Closed-walk bounds for the Γ-matrix Kitaev model on the ruby lattice with the diameters of its hexagons, K = (1, 1, 1)

Spins 3/2, each with five anticommuting Hermitian matrices Γ that square to 1, sit on the infinite ruby lattice with the diameters of its hexagons. Its 2D cell has six sites (A1 to A6), and A3(0,1) is A3 shifted by (0,1) cells. Each cell's 15 bonds form three symmetry classes:
class 1, K₁ = 1: A1–A4, A1–A5, A2–A3, A2–A6, A3–A6, A4–A5 (making triangles)
class 2, K₂ = 1: A1–A2, A1–A3(0,1), A2–A4(−1,0), A3–A5(−1,0), A4–A6(0,1), A5–A6 (making hexagons)
class 3, K₃ = 1: A1–A6(−1,1), A2–A5(−1,1), A3–A4(−1,−1) (diameters, making dimers)
A site uses a different Γ for each of its bonds in H = Σ K ΓᵢΓⱼ. Bound the ground-state energy per site, e, without assuming a flux sector.

Bounds are rounded outwards (lower ones down, upper ones up), and any percentage after “over” down. Gaps come from the printed bounds.

Kitaev's mapping turns H into free Majorana fermions with conserved bond signs uᵢⱼ = −uⱼᵢ = ±1. For the best signs, e = −⟨|ε|⟩/2, averaged over the eigenvalues ε of Mᵢⱼ = iKuᵢⱼ. Row sums show |ε| ≤ 5. The moments μₙ = ⟨εⁿ⟩ count closed walks, and odd loops cancel against their reverses. Let w₁, w₂, w₃ be the mean product of iu around these loops, from −1 (π flux) to 1:
w₁: A1–A2–A4(−1,0)–A3(0,1), six squares a cell
w₂: A1–A2–A6–A5, three squares a cell
w₃: A1–A3(0,1)–A4(−1,0)–A6(−1,1), three squares a cell
With ΣK² = 5 at A1,
  μ₂ = 5
  μ₄ = 45 + 8w₁ + 4w₂ + 4w₃
  μ₆ = 483 + 192w₁ + 96w₂ + 96w₃ + 66v
where −1 ≤ v ≤ 1 averages the 33 further loops a cell that 6 steps can trace.

Cauchy–Schwarz gives e ≥ −√μ₂/2 ≥ −1.1181. An even polynomial that touches t = |ε| from above at 2 and 5/2 uses more:
  10100 + 6141t² − 408t⁴ + 16t⁶ − 14580t = (t − 2)²(2t − 5)²(101 + 36t + 4t²) ≥ 0.
Averaging gives 14580⟨|ε|⟩ ≤ 30173 − 192w₁ − 96w₂ − 96w₃ + 1056v, which is at most 31613, at w₁ = −1, w₂ = −1, w₃ = −1 and v = 1. So e ≥ −31613/29160 > −1.0842.

For a trial sector, take u = 1 along each bond as listed, but −1 on A1–A4, A3–A5(−1,0), A5–A6 and A3–A4(−1,−1), repeated in every cell. Then w₁ = −1, w₂ = −1 and w₃ = 1, and this sector has μ₄ = 37 and μ₆ = 325. Hölder's inequality gives e ≤ −√(μ₂³/μ₄)/2 ≤ −0.9190, and polynomials under |ε| of degree 8 and 60 give −1.0021 and −1.0413. An uncertified band sum is −1.0414.

Any even polynomial above |ε| on [0, 5] bounds e from below once every loop is given its worst flux. A linear program picks one of each degree, and Sturm's theorem checks it. The last two columns describe the uncertified optimum, and like the gap they use the loop relations.
degree | loop types | e ≥ | with loop relations | relative gap to −1.0413 | touches at t | w₁, w₂, w₃
2 | 0 | −1.1181 | −1.1181 | 7.4% | 2.2 | –
4 | 3 | −1.1094 | −1.0911 | 4.8% | 2.1, 5.0 | 0, −1, −1
6 | 10 | −1.0802 | −1.0519 | 1.0% | 1.5, 3.1 | −1, −1, 1
8 | 33 | −1.0802 | −1.0493 | 0.77% | 1.4, 3.0, 5.0 | −1, −1, 1
10 | 210 | −1.0802 | −1.0444 | 0.30% | 1.3, 2.6, 3.4 | −0.98, −0.98, 0.95
Two loops of type 1 merge into one of type 3, whose sign is their product. That relation requires −2w₁ − w₃ ≤ 1. Without the relations, the optimum at degree 4 has w₁ = −1 and w₃ = −1, which makes the left side 3.

The best lower bound is the table's entry for degree 10 with loop relations, from a separate polynomial that isn't printed. So −1.0444 ≤ e ≤ −1.0413. At degree 10 with the loop relations, w₁ ≥ −0.34 would force e ≥ −1.0412, so over 67% of those squares have π flux; and w₂ ≥ −0.58 would force e ≥ −1.0411, so over 79% of those squares have π flux; and w₃ ≤ −0.31 would force e ≥ −1.0412, so over 34% of those squares have zero flux. The 0.0031 between the bounds is too wide for this energy argument to fix the sign of w₃.